Local energies for hard-core bosons on a square with a triangular roof

The bonds ⟨ij⟩ are 1–2, 1–4, 1–5, 2–3, 2–5, 3–4. N bosons, at most one to a site, have H = Σ [V nᵢnⱼ − t(bᵢ†bⱼ + bⱼ†bᵢ)]. Enclose the lowest eigenvalue E₀ for
  (a) N = 2; t = 2; V = 1
  (b) N = 2; t = 2 on 3–4 and 1 elsewhere; V = 8 on 3–4, 1 on 1–5, 2–5 and 6 elsewhere
  (c) N = 2; t = 1; V = 2

Bounds are rounded outwards (lower ones down, upper ones up). Percentages come from the rounded numbers as printed.

(a) No off-diagonal element is positive, so by Perron–Frobenius some ground state is nonnegative and has every symmetry. Up to the site permutation (1 2)(3 4), the amplitudes (with their weights) are ψ₁ on 11000 (1), ψ₂ on 10100 (2), ψ₃ on 10010 (2), ψ₄ on 10001 (2), ψ₅ on 00110 (1), ψ₆ on 00101 (2). The weight w counts the configurations that share an amplitude. H is symmetric for the squared norm Σ wψ², and ⟨H⟩ = Σ wψ(Hψ)/Σ wψ². On the amplitudes, H acts as
  (Hψ)₁ = ψ₁ − 4ψ₂ − 4ψ₄
  (Hψ)₂ = −2ψ₁ − 4ψ₃ − 2ψ₅ − 2ψ₆
  (Hψ)₃ = −4ψ₂ + ψ₃ − 2ψ₆
  (Hψ)₄ = −2ψ₁ − ψ₄ − 2ψ₆
  (Hψ)₅ = −4ψ₂ + ψ₅
  (Hψ)₆ = −2ψ₂ − 2ψ₃ − 2ψ₄ − 2ψ₆
The row sums are −7, −10, −5, −5, −3, −8, so E₀ ≥ −10 (Gershgorin).

For any positive ψ, the lowest level is a weighted average of the entry-by-entry ratios Hψ/ψ, as the overlap of ψ with that nonnegative ground state shows. So the least ratio is a lower bound (Barta), while ⟨H⟩ is an upper bound. ψ = (5, 6, 4, 4, 3, 5) gives Hψ = (−35, −42, −30, −24, −21, −38), with ratios −7, −7, −7.5, −6, −7, −7.6. The least gives E₀ ≥ −38/5 = −7.6, and ⟨H⟩ = (−175 − 504 − 240 − 192 − 63 − 380)/(25 + 72 + 32 + 32 + 9 + 50) = −777/110 ≤ −7.0636.

ψ = (13, 17, 12, 9, 9, 15) gives Hψ = (−91, −122, −86, −65, −59, −106), with ratios of about −7, −7.18, −7.17, −7.22, −6.56, −7.07. The least gives E₀ ≥ −65/9 ≥ −7.2223, and ⟨H⟩ = (−1183 − 4148 − 2064 − 1170 − 531 − 3180)/(169 + 578 + 288 + 162 + 81 + 450) = −341/48 ≤ −7.1041.

ψ = (68, 90, 64, 48, 45, 79) gives Hψ = (−484, −640, −454, −342, −315, −562), with ratios of about −7.12, −7.11, −7.09, −7.125, −7, −7.11. The least gives E₀ ≥ −57/8 = −7.125, and ⟨H⟩ = (−32912 − 115200 − 58112 − 32832 − 14175 − 88796)/(4624 + 16200 + 8192 + 4608 + 2025 + 12482) ≤ −7.1061.

Hence −7.125 ≤ E₀ ≤ −7.1061, a gap of 0.27% of the trial energy's depth below the best unsymmetrized configuration (at 0). Numerically (uncertified) E₀ ≈ −7.1062, so the lower bound has over 99% of the slack.

(b) Now
  (Hψ)₁ = 6ψ₁ − 2ψ₂ − 2ψ₄
  (Hψ)₂ = −ψ₁ − 3ψ₃ − ψ₅ − ψ₆
  (Hψ)₃ = −3ψ₂ + 6ψ₃ − ψ₆
  (Hψ)₄ = −ψ₁ − ψ₆
  (Hψ)₅ = −2ψ₂ + 8ψ₅
  (Hψ)₆ = −ψ₂ − ψ₃ − ψ₄ − 2ψ₆
The row sums are 2, −6, 2, −2, 6, −5, so E₀ ≥ −6.

ψ = (2, 4, 2, 2, 1, 5) gives Hψ = (0, −14, −5, −7, 0, −18), with ratios 0, −3.5, −2.5, −3.5, 0, −3.6. The least gives E₀ ≥ −18/5 = −3.6, and ⟨H⟩ = (−112 − 20 − 28 − 180)/(4 + 32 + 8 + 8 + 1 + 50) = −340/103 ≤ −3.3009.

ψ = (5, 14, 7, 7, 3, 19) gives Hψ = (−12, −48, −19, −24, −4, −66), with ratios of about −2.4, −3.43, −2.71, −3.43, −1.33, −3.47. The least gives E₀ ≥ −66/19 ≥ −3.4737, and ⟨H⟩ = (−60 − 1344 − 266 − 336 − 12 − 2508)/(25 + 392 + 98 + 98 + 9 + 722) = −2263/672 ≤ −3.3675.

ψ = (20, 61, 29, 32, 11, 88) gives Hψ = (−66, −206, −97, −108, −34, −298), with ratios of about −3.3, −3.38, −3.34, −3.375, −3.09, −3.39. The least gives E₀ ≥ −149/44 ≥ −3.3864, and ⟨H⟩ = (−1320 − 25132 − 5626 − 6912 − 374 − 52448)/(400 + 7442 + 1682 + 2048 + 121 + 15488) ≤ −3.3778.

Hence −3.3864 ≤ E₀ ≤ −3.3778, a gap of 0.25% of the trial energy's depth below the best unsymmetrized configuration (at 0). Numerically E₀ ≈ −3.37788, so the lower bound has over 99% of the slack.

(c) Now
  (Hψ)₁ = 2ψ₁ − 2ψ₂ − 2ψ₄
  (Hψ)₂ = −ψ₁ − 2ψ₃ − ψ₅ − ψ₆
  (Hψ)₃ = −2ψ₂ + 2ψ₃ − ψ₆
  (Hψ)₄ = −ψ₁ + ψ₄ − ψ₆
  (Hψ)₅ = −2ψ₂ + 2ψ₅
  (Hψ)₆ = −ψ₂ − ψ₃ − ψ₄ − ψ₆
The row sums are −2, −5, −1, −1, 0, −4, so E₀ ≥ −5.

ψ = (3, 5, 3, 2, 2, 5) gives Hψ = (−8, −16, −9, −6, −6, −15), with ratios of about −2.67, −3.2, −3, −3, −3, −3. The least gives E₀ ≥ −16/5 = −3.2, and ⟨H⟩ = (−24 − 160 − 54 − 24 − 12 − 150)/(9 + 50 + 18 + 8 + 4 + 50) = −424/139 ≤ −3.0503.

ψ = (11, 20, 12, 8, 8, 19) gives Hψ = (−34, −62, −35, −22, −24, −59), with ratios of about −3.09, −3.1, −2.92, −2.75, −3, −3.11. The least gives E₀ ≥ −59/19 ≥ −3.1053, and ⟨H⟩ = (−374 − 2480 − 840 − 352 − 192 − 2242)/(121 + 800 + 288 + 128 + 64 + 722) = −6480/2123 ≤ −3.0522.

ψ = (42, 77, 45, 29, 31, 73) gives Hψ = (−128, −236, −137, −86, −92, −224), with ratios of about −3.05, −3.06, −3.04, −2.97, −2.97, −3.07. The least gives E₀ ≥ −224/73 ≥ −3.0685, and ⟨H⟩ = (−5376 − 36344 − 12330 − 4988 − 2852 − 32704)/(1764 + 11858 + 4050 + 1682 + 961 + 10658) ≤ −3.0540.

Hence −3.0685 ≤ E₀ ≤ −3.0540, a gap of 0.47% of the trial energy's depth below the best unsymmetrized configuration (at 0). Numerically E₀ ≈ −3.0543, so the lower bound has 98% of the slack.